A particle in a polyomino of 19 squares

· A B C · · ·
· D E F G H ·
I J K L M N O
· P Q · R S ·

A to S are unit squares. Bound the lowest eigenvalue λ of the continuum −∇² in the lettered region, with ψ = 0 on its walls. Which shared edges matter most to the lower bound?

Bounds are rounded outwards (lower ones down, upper ones up). Gaps and losses come from the printed bounds.

Enlarging the region lowers λ, so the enclosing 7×4 box gives λ ≥ π²(1/49 + 1/16) ≥ 0.8182. Rounding it into a disc of the same area 19 also lowers it (Faber–Krahn), so λ ≥ 2.4048²π/19 ≥ 0.9562. Along a wall-to-wall chord of length ℓ, the kinetic energy is at least π²/ℓ² per unit probability. Summed over the axis-parallel chords through a point, 1/ℓ² is 1/49 + 1/16 = 65/784 in J and K; 1/25 + 1/16 = 41/400 in D and E; 1/49 + 1/9 = 58/441 in L, M and N; 1/25 + 1/9 = 34/225 in F, G and H; 1/16 + 1/9 = 25/144 in A and B; 1/9 + 1/9 = 2/9 in C; and no less in I, O, P, Q, R and S. So λ ≥ 65π²/784 ≥ 0.8182.

The inscribed 3×3 rectangle ABCDEFJKL gives λ ≤ 2π²/9 ≤ 2.194. A better trial state mixes the normalized ground states of four rectangles, each extended by zero: u₁ on ABCDEFJKL (3×3, level 2.194), u₂ on DEFGHJKLMN (5×2, level 2.863), u₃ on ABDEJKPQ (2×4, level 3.085) and u₄ on GHMNRS (2×3, level 3.565). Where they overlap, (∫uᵢuⱼ, ∫∇uᵢ·∇uⱼ) is (0.593, 0.886) for u₁u₂; (0.722, 1.24) for u₁u₃; (0.386, 0.392) for u₂u₃; (0.369, 0.551) for u₂u₄. These are rounded to the safe side, and ψ = 10u₁ + 5u₂ + 3u₃ + u₄ has ∫ψ² ≥ 252.89 and ∫|∇ψ|² ≤ 502.575, so λ ≤ 1.988.

Hersch's method gives each shared edge its own number p, and adds p∫ψ² over that edge to the energy on one side and −p∫ψ² on the other, which changes nothing in total. Each square then separates into intervals with these Robin coefficients at their ends (∞ at walls), and λ is at least the lowest square's level. The table gives each interval's two coefficients and its ground state, with rounded constants and coordinates measured within the square, and adds up the exact levels, each rounded down.

square | x ends: ground state | y ends: ground state | level ≥
A | (∞, −0.73): sin(0.876x) | (−0.73, ∞): sin(0.876(1−y)) | 0.767 + 0.767 = 1.534
B | (0.73, 0.19): cos(0.894x − 0.68) | (−0.74, ∞): sin(0.861(1−y)) | 0.799 + 0.740 = 1.539
C | (−0.19, ∞): sin(1.44(1−x)) | (−1.17, ∞): sinh(0.726(1−y)) | 2.072 − 0.528 = 1.544
D | (∞, −0.61): sin(1.04x) | (−0.11, 0.73): cos(0.667y + 0.16) | 1.082 + 0.444 = 1.526
E | (0.61, 0.18): cos(0.840x − 0.63) | (0.21, 0.74): cos(0.910y − 0.23) | 0.704 + 0.827 = 1.531
F | (−0.18, 0.93): cos(0.681x + 0.26) | (0.19, 1.17): cos(1.03y − 0.18) | 0.463 + 1.062 = 1.525
G | (−0.93, 0.78): cosh(0.959(1−x) + 1.1) | (−0.01, ∞): sin(1.56(1−y)) | −0.919 + 2.447 = 1.528
H | (−0.78, ∞): sin(0.795(1−x)) | (−0.68, ∞): sin(0.949(1−y)) | 0.631 + 0.900 = 1.531
I | (∞, −2.9): sinh(2.88x) | (∞, ∞): sin(πy) | −8.306 + 9.869 = 1.563
J | (2.9, −0.45): sin(0.786x + 0.26) | (1.06, 0.11): cos(0.953y − 0.84) | 0.618 + 0.908 = 1.526
K | (0.45, 0.48): cos(0.928x − 0.45) | (1.48, −0.21): sin(0.815y + 0.50) | 0.862 + 0.664 = 1.526
L | (−0.48, 0.03): cosh(0.737(1−x) + 0.041) | (∞, −0.19): sin(1.44y) | −0.544 + 2.072 = 1.528
M | (−0.03, 0.68): cos(0.717x + 0.042) | (1.56, 0.01): sin(1.01y + 0.57) | 0.514 + 1.014 = 1.528
N | (−0.68, 2.9): sin(0.377(1−x) + 0.13) | (0.91, 0.68): cos(1.18y − 0.66) | 0.141 + 1.392 = 1.533
O | (−2.9, ∞): sinh(2.88(1−x)) | (∞, ∞): sin(πy) | −8.306 + 9.869 = 1.563
P | (∞, −0.35): sin(1.31x) | (∞, −1.06): sinh(0.427y) | 1.715 − 0.183 = 1.532
Q | (0.35, ∞): sin(1.77(1−x)) | (∞, −1.48): sinh(1.26y) | 3.120 − 1.586 = 1.534
R | (∞, 0.53): sin(1.85x) | (∞, −1.56): sinh(1.37y) | 3.421 − 1.881 = 1.540
S | (−0.53, ∞): sin(1.13(1−x)) | (∞, −0.91): sin(0.515y) | 1.284 + 0.265 = 1.549

Hence λ ≥ 1.525, set by F. Subdividing tightens this. Each row below uses the optimal p on its grid for the lower bound, and Rayleigh–Ritz with piecewise biquadratic functions for the upper one. Graded parts grow as 1:3:5:… from both ends.

parts per side | numbers p | functions | lower | upper | gap/upper | time
1 | 26 | 53 | 1.530 | 1.675 | 8.7% | 6 ms
2 equal | 128 | 257 | 1.584 | 1.660 | 4.6% | 20 ms
4 equal | 560 | 1121 | 1.619 | 1.654 | 2.1% | 50 ms
8 equal | 2336 | 4673 | 1.636 | 1.652 | 0.97% | 0.2 s
8 graded | 2336 | 4673 | 1.6422 | 1.6503 | 0.49% | 0.2 s
16 graded | 9536 | 19073 | 1.6477 | 1.6500 | 0.14% | 0.9 s

The certificate's 1.525 closes 82% of the gap between Faber–Krahn's 0.9562 and the upper bound 1.6500.

The undivided squares give 1.530 with optimal p. Here one edge at a time is held at p = 0, a plain Neumann cut, and the others are re-optimized.

edge | size of its best p | λ ≥ | loss
K–Q | 1.48 | 1.383 | 0.147
C–F | 1.17 | 1.386 | 0.144
I–J | 2.91 | 1.410 | 0.120
B–E | 0.74 | 1.423 | 0.107
F–G | 0.93 | 1.429 | 0.101
D–E | 0.61 | 1.450 | 0.080
M–R | 1.56 | 1.450 | 0.080
J–P | 1.06 | 1.479 | 0.051
K–L | 0.49 | 1.483 | 0.047
J–K | 0.45 | 1.492 | 0.038
N–O | 2.91 | 1.498 | 0.032
M–N | 0.69 | 1.505 | 0.025
A–D or A–B | 0.73 | 1.508 | 0.022
E–K | 0.22 | 1.512 | 0.018

No other edge costs more than the last row. The largest p, 2.91 at I–J (tied with one other), isn't the most needed: its two squares hold 6.7% of the best trial state, and those of K–Q hold 17%.